Is there a gap in a qutrit chain with the moves 100 ↔ 200 and 102 ↔ 220?

Each site of an infinite chain has the states |0⟩, |1⟩, |2⟩, and H = Σhᵢ, where hᵢ acts on 3 consecutive sites as P₁ + P₂ + P₃, with orthogonal projectors on
P₁: |100⟩ − |200⟩
P₂: 3|102⟩ − |220⟩
P₃: the span of |010⟩, |012⟩, |120⟩
Bound Δ, the infimum of the positive spectrum over all finite defects and domain walls between zero-energy states.

All bounds are rounded outwards (lower ones down, upper ones up). The percentage width comes from the printed bounds.

The moves conserve the count N(1) + N(2). Up to period 3, the repeating patterns on which no term acts are 0, 1, 2, 02, 12, 011, 112 and 122.

Upper bounds. H maps a finite defect in such patterns only to other shapes and positions of it, and any positive level among these is at least Δ. A search of thousands of defects for low levels gave these examples:
- …000 10 222… and …000 220 222… form a closed class, which stays in place. On it 10H = [[19,−3], [−3,1]]. Here the lowest level is (10 − 3√10)/10 ≤ 0.05132.
- …000 1 0202…, …000 220 0202… and …000 210 0202… form a closed class, which stays in place. On it 10H = [[19,−3,0], [−3,6,−5], [0,−5,5]]. Here the lowest level is (10 − √95)/10 ≤ 0.02533.
- …111 010 222…, …111 0220 222… and …111 22020 222… form a closed class, which stays in place. On it 10H = [[19,−3,0], [−3,10,−3], [0,−3,1]]. Here the lowest level is (10 − 3√11)/10 ≤ 0.005013.

On 4 sites, h₁+h₂ splits the strings on which it acts into connected classes:
0010 (and 12 more with this spectrum): 1
0100 0200 (and 1 more with this spectrum): [[3,−1], [−1,1]]/2, characteristic polynomial 2x² − 4x + 1, eigenvalues (2 − √2)/2, (2 + √2)/2
0102 0220: [[19,−3], [−3,1]]/10, characteristic polynomial 10x² − 20x + 1, eigenvalues (10 − 3√10)/10, (10 + 3√10)/10
0120: 2
1000 2000 (and 6 more with this spectrum): [[1,−1], [−1,1]]/2, eigenvalues 0, 1
1020 2100 2200: [[9,0,−3], [0,5,−5], [−3,−5,6]]/10, characteristic polynomial x(20x² − 40x + 19), eigenvalues 0, (10 − √5)/10, (10 + √5)/10

On 5 sites, h₁+h₂+h₃ has these lowest classes:
00100 00200 (and 9 more with this spectrum): [[3,−1], [−1,1]]/2, characteristic polynomial 2x² − 4x + 1, eigenvalues (2 − √2)/2, (2 + √2)/2
00102 00220 (and 3 more with this spectrum): [[19,−3], [−3,1]]/10, characteristic polynomial 10x² − 20x + 1, eigenvalues (10 − 3√10)/10, (10 + 3√10)/10
01020 02100 02200: [[19,0,−3], [0,5,−5], [−3,−5,6]]/10, characteristic polynomial (x − 1)(20x² − 40x + 1), eigenvalues (10 − √95)/10, 1, (10 + √95)/10
01100 01200: [[1,−1], [−1,5]]/2, characteristic polynomial x² − 3x + 1, eigenvalues (3 − √5)/2, (3 + √5)/2
01102 01220 (and 2 more with this spectrum): [[9,−3], [−3,11]]/10, characteristic polynomial 10x² − 20x + 9, eigenvalues (10 − √10)/10, (10 + √10)/10
10100 10200 21000 22000: [[15,−5,0,0], [−5,14,0,−3], [0,0,5,−5], [0,−3,−5,6]]/10, characteristic polynomial 40x⁴ − 160x³ + 200x² − 80x + 1, eigenvalues 0.0129, 0.840, 1.16, 1.99
10102 10220 22020: [[19,−3,0], [−3,10,−3], [0,−3,1]]/10, characteristic polynomial (x − 1)(100x² − 200x + 1), eigenvalues (10 − 3√11)/10, 1, (10 + 3√11)/10

Lower bounds. Let εₘ be the least nonzero level of m consecutive terms with open ends. Terms more than 2 apart commute, so their products are ≥ 0, and ‖h‖ ≤ 1. Squaring the block and adding its translates, as Knabe did, then gives Δ ≥ (mεₘ − 2²)/(m − 2), which no length below makes positive. More flexibly, a semidefinite program makes Σᵢⱼhᵢhⱼ/(m − |i − j|) − γΣhᵢ/m + Y⊗1 − 1⊗Y ≥ 0 on the block, where Y acts on the excited states of m − 1 terms, within each class of strings that they connect. Over all translates Y cancels and only distant products are missing, so H² ≥ γH and Δ ≥ γ.
m | largest matrix | εₘ ≥ | in the class of | unknowns in Y | γ | seconds
3 | 4 | 0.00501 | 10102 | 33 | fails (≈ −0.35) | 0.05
4 | 5 | 0.00501 | 101021 | 159 | fails (≈ −0.014) | 0.1
5 | 6 | 0.00501 | 0210102 | 644 | 0.00272 | 3

What mattered at m = 5. Each version of that inequality is limited by a worst block state (uncertified), whose products at distance 0, 1, … add up to about the best γ, in units of its energy. With Y = 0 it has 12, 18, 34, 22, 14% of its energy on successive terms (averaged over degenerate states), whereas Y forces equal shares.
version | % of its energy in the leading parts of h | products by distance | γ
Y = 0 | P₁: 50, P₂: 32, P₃: 18 | 1.000, −0.563, −0.879, ≈0, ≈0 | none
no products beyond distance 2 | P₂: 49, P₃: 35, P₁: 16 | 1.000, −0.821, −0.403 | none
full | P₂: 57, P₃: 43 | 1.0000, −0.8934, −0.1355, 0.0316, ≈0 | 0.00272

So 0.00272 ≤ Δ ≤ 0.005013, a width of 46% of the upper bound.